Bounds on the magnetization of the site-dependent Hubbard model on the distorted diamond chain at n = 8/9

Spin-½ electrons move on an infinite one-dimensional lattice with sites A, B and C in each cell. Each cell's bonds, with the far end's cell offset in brackets, are of two types:
  α (strong sides): A–B, C–A(1), with t = 1
  β (weak sides): A–C, B–A(1), with t = 0.3
Coordination numbers are 4 for A, and 2 for B and C.

  H = −Σ_bonds t T_ij + Σ_sites U d_i,

with T_ij = Σ_σ (c†_iσ c_jσ + h.c.), n_i = n_i↑ + n_i↓ and d_i = n_i↑ n_i↓. Here U = 6 on A; U = 0 on B and C. There are n = 8/9 electrons per site, or 8/3 per cell. Let m be twice the total Sᶻ per site, and e(m) the lowest energy per site at that m. How large can m be in a ground state, with and without a field term −b m?

Bounds are rounded outwards (lower ones down, upper ones up), the lines' intercepts down and trial values Φ up; a tiny safety margin can shift even round values. Percentages come from the printed numbers, and the percentage of saturation is rounded up.

Lower bounds come from Anderson's argument. In a symmetry-averaged state equivalent terms have equal means, so one cell of H − μ Σ n_i − 2bSᶻ has the same mean as any cluster operator h with the same total coefficient for each type of term. That mean is at least the lowest level of h over all particle numbers. The equivalent sites are B ~ C. The coefficients are optimized on the sites A0 B0 C0 A1, and then on A0 B0 C0 A1 B1 C1 A2, there with T_ij and S_i·S_j allowed on further pairs (S_i the spin at i), in 3 s a point. Sites are named by position, so B1 is site B of cell 1. Upper bounds are from matrix-product states of bond dimension up to 56. The gap between the two is given relative to the energy 0.7739 that the lowest trial state gains over uncorrelated sites, filled at random so as to minimize just the on-site terms. These have energy 0.

At m = 2/9, with sites numbered from 1 as listed, the coefficients on four sites, at μ = −0.15 and b = 0.34, round to
  h = −2(T_12 + T_34)/2 − 0.6(T_13 + T_24)/2 + 6(d_1 + d_4)/2 + 0.15(n_1 + n_4)/2 + 0.3(n_2 + n_3)/2 − 0.68(Sᶻ_1 + Sᶻ_4)/2 − 1.36(Sᶻ_2 + Sᶻ_3)/2.
With 0, 1, 2, … electrons the lowest levels are about 0.00, −1.44, −2.29, −2.831, −2.832, −1.80, −0.27, 3.14, 6.90. The proved minimum gives e ≥ [−2.8321 − 0.15 × 8/3 + 0.34 × 2/3]/3 ≥ −1.0019. A separate certificate, not shown, has less rounded coefficients, and its own minimum over all particle numbers gives −1.0017.

At m = 7/9, the coefficients on four sites, at μ = 0.41 and b = 1.43, round to
  h = −2(T_12 + T_34)/2 − 0.6(T_13 + T_24)/2 + 6(d_1 + d_4)/2 − 0.41(n_1 + n_4)/2 − 0.82(n_2 + n_3)/2 − 2.86(Sᶻ_1 + Sᶻ_4)/2 − 5.72(Sᶻ_2 + Sᶻ_3)/2.
The levels are about 0.00, −2.76, −4.98, −5.519, −5.520, −5.06, −4.22, −0.53, 3.54. The proved minimum gives e ≥ [−5.5201 + 0.41 × 8/3 + 1.43 × 7/3]/3 ≥ −0.3634. A separate certificate with less rounded coefficients gives −0.3629.

The table's other lower bounds, including all those on 7 sites, come from separate certificates that are not shown. Unless stated otherwise, what follows uses the better lower bound in each row. Full polarization is m = 8/9. Each certificate holds at every m, as a line of slope b below e(m).
m | lower bound, 4 sites | lower bound, 7 sites | upper bound | gap | the better bound's line
0 | −1.0097 | −0.7883 | −0.7739 | 1.9% | −0.7883
2/9 | −1.0017 | −0.7883 | −0.7739 | 1.9% | −0.7883
4/9 | −0.7891 | −0.7260 | −0.7093 | 2.2% | −1.0456 + 0.719m
5/9 | −0.6540 | −0.6187 | −0.5934 | 3.3% | −1.1926 + 1.033m
2/3 | −0.5189 | −0.4892 | −0.4703 | 2.4% | −1.3219 + 1.249m
7/9 | −0.3629 | −0.3496 | −0.3373 | 1.6% | −1.3335 + 1.265m
8/9 | −0.2044 | −0.2043 | −0.1978 | 0.84% | –
At full polarization any large enough b will do, so no line is listed.

Without a field, no line may lie above a trial energy at the ground state's m. Here the state with m = 0 reaches −0.7739, so m ≤ (−0.7739 + 1.0456)/0.719 ≤ 0.38. That is 43% of saturation at most. By convexity and spin reversal e(0) is the minimum, so full polarization costs at least −0.2043 + 0.7739 = 0.5696 and at most −0.1978 + 0.7883 = 0.5905 per site. To beat the state with m = 2/3, saturation needs b ≥ (−0.2043 + 0.4703)/(2/9) ≥ 1.197.

In a field, m minimizes e − bm. A line a + sm and a trial value Φ of e − bm then require a + (s − b)m ≤ Φ.
  At b = 0.3 the state with m = 4/9 reaches −0.8426, so m ≥ (−0.8426 + 0.7883)/(0 − 0.3) ≥ 0.18 and m ≤ (−0.8426 + 1.1926)/(1.033 − 0.3) ≤ 0.48.
  At b = 0.5 the state with m = 4/9 reaches −0.9315, so m ≥ (−0.9315 + 0.7883)/(0 − 0.5) ≥ 0.28 and m ≤ (−0.9315 + 1.1926)/(1.033 − 0.5) ≤ 0.49.
  At b = 0.8 the state with m = 4/9 reaches −1.0648, so m ≥ (−1.0648 + 0.7883)/(0 − 0.8) ≥ 0.34 and m ≤ (−1.0648 + 1.1926)/(1.033 − 0.8) ≤ 0.55.
  At b = 1 the state with m = 4/9 reaches −1.1537, so m ≥ (−1.1537 + 1.0456)/(0.719 − 1) ≥ 0.38 and m ≤ (−1.1537 + 1.3219)/(1.249 − 1) ≤ 0.68.

Convexity also brackets the field that holds a given m between chords (lower limits under 0.01 are left out):
  m = 2/9: b ≤ (−0.7093 + 0.7883)/(2/9) ≤ 0.36
  m = 4/9: b ≥ (−0.7260 + 0.7739)/(2/9) ≥ 0.21 and b ≤ (−0.4703 + 0.7260)/(2/9) ≤ 1.16
  m = 5/9: b ≥ (−0.6187 + 0.7093)/(1/9) ≥ 0.81 and b ≤ (−0.1978 + 0.6187)/(1/3) ≤ 1.27
  m = 2/3: b ≥ (−0.4892 + 0.7093)/(2/9) ≥ 0.99 and b ≤ (−0.1978 + 0.4892)/(2/9) ≤ 1.32
  m = 7/9: b ≥ (−0.3496 + 0.5934)/(2/9) ≥ 1.09 and b ≤ (−0.1978 + 0.3496)/(1/9) ≤ 1.37